Two unequal rooms joined by two doors

The hard box 0 < x < 14, 0 < y < 7 has a thin hard wall at x = 10, open for 1 < y < 3 and 4 < y < 6. Bound the lowest levels of the continuum −∇².

Bounds, including those on the lowest level's shift, are rounded outwards (lower ones down, upper ones up). Gaps, percentages and the shift come from the printed numbers.

Without the wall, the first levels are 5π²/196 = 0.2518 and 2π²/49 = 0.4028. With the doors shut, the first is 149π²/4900 = 0.3001165. At energy E, the mode sin qy with q = mπ/7 has κ = √(q² − E), and with unit value at the wall and zero at both ends, its slope drops there by D = κ(coth 10κ + coth 4κ).

Weinstein's method lowers the levels by relaxing ψ = 0 on the wall to the single condition ∫gψ dy = 0. Take g = 1 on (0, 0.75), 7 on (0.75, 1), 12 on (3, 3.25), 6 on (3.25, 3.75), 12 on (3.75, 4), 7 on (6, 6.25) and 1 on (6.25, 7), so that G = ∫g sin qy dy = [1 + 6 cos(3q/4) − 7 cos(q) + 12 cos(3q) − 6 cos(13q/4) + 6 cos(15q/4) − 12 cos(4q) + 7 cos(6q) − 6 cos(25q/4) − cos(7q)]/q. At E = 0.293:

m | κ | D | G | G²/D ≤
1 | 0.30262i | −2.497 | 10.4946 | −44.10
3 | 1.233 | 2.466 | −4.257 | 7.35
5 | 2.1777 | 4.355 | 10.973 | 27.65
7 | 3.0946 | 6.189 | −2.546 | 1.05
9 | 4.003 | 8.006 | 2.542 | 0.81
11 | 4.907 | 9.814 | −3.021 | 0.93
13 | 5.809 | 11.62 | −3.627 | 1.14
15 | 6.710 | 13.42 | 1.577 | 0.19
17 | 7.610 | 15.22 | −2.260 | 0.34
19 | 8.510 | 17.02 | 6.384 | 2.40

The modes that the table skips have G = 0. The later terms add at most 2.18, for a total of at most −0.06. A negative total means that the constraint removes the one level below E, so λ₁ ≥ 0.293. From above, let ψ solve −∇²ψ = Eψ in each room. Across the doors it is piecewise linear, with 0 at the ends and 5 at 1.5, 6 at 2, 6 at 2.5, 6 at 4.5, 6 at 5 and 5 at 5.5. Its transform is F = [−10 sin(q) + 8 sin(3q/2) + 2 sin(2q) + 12 sin(5q/2) − 12 sin(3q) − 12 sin(4q) + 12 sin(9q/2) + 2 sin(5q) + 8 sin(11q/2) − 10 sin(6q)]/q². At E = 0.295:

m | κ | D | F | F²D ≤
1 | 0.3059077i | −3.5882 | 13.1589 | −621.3
3 | 1.232 | 2.464 | 5.558 | 76.2
5 | 2.1773 | 4.355 | −9.626 | 403.6
7 | 3.0943 | 6.189 | 0.811 | 4.1
9 | 4.0025 | 8.005 | 0.700 | 4.0
11 | 4.907 | 9.814 | 0.331 | 1.1
13 | 5.809 | 11.62 | 1.779 | 36.8
15 | 6.710 | 13.42 | −1.336 | 24.0
17 | 7.610 | 15.22 | −0.139 | 0.3
19 | 8.510 | 17.02 | −0.157 | 0.5

The modes that the table skips have F = 0. The later terms add at most 10.5, for a total of at most −60.2. This has the sign of ∫|∇ψ|² − Eψ², so λ₁ ≤ 0.295. With several functions of each kind the sums become matrices, whose negative eigenvalues count the levels. The first row below starts afresh, with a constant g on each piece of wall and a single hat function in each door, and later rows subdivide these, most finely near the wall's tips.

functions g, ψ | λ₁ | λ₂ | λ₃ | λ₄ | λ₁'s gap/shift | time
3, 2 | 0.2921 to 0.2957 | 0.551 to 0.574 | 0.718 to 0.753 | 0.882 to 0.896 | 54% | 90 ms
10, 10 | 0.29304 to 0.29399 | 0.5570 to 0.5632 | 0.7256 to 0.7343 | 0.8901 to 0.8923 | 14% | 0.2 s
20, 18 | 0.29337 to 0.29363 | 0.5592 to 0.5609 | 0.7286 to 0.7309 | 0.8909 to 0.8916 | 3.9% | 0.2 s
44, 38 | 0.293485 to 0.293507 | 0.5599 to 0.5602 | 0.7296 to 0.7298 | 0.8912 to 0.8913 | 0.33% | 0.5 s

The shift of λ₁ from the shut room is 0.006609 to 0.006632, and the table divides by the first. That is 14% of what removing the wall would give, with 57% of it open.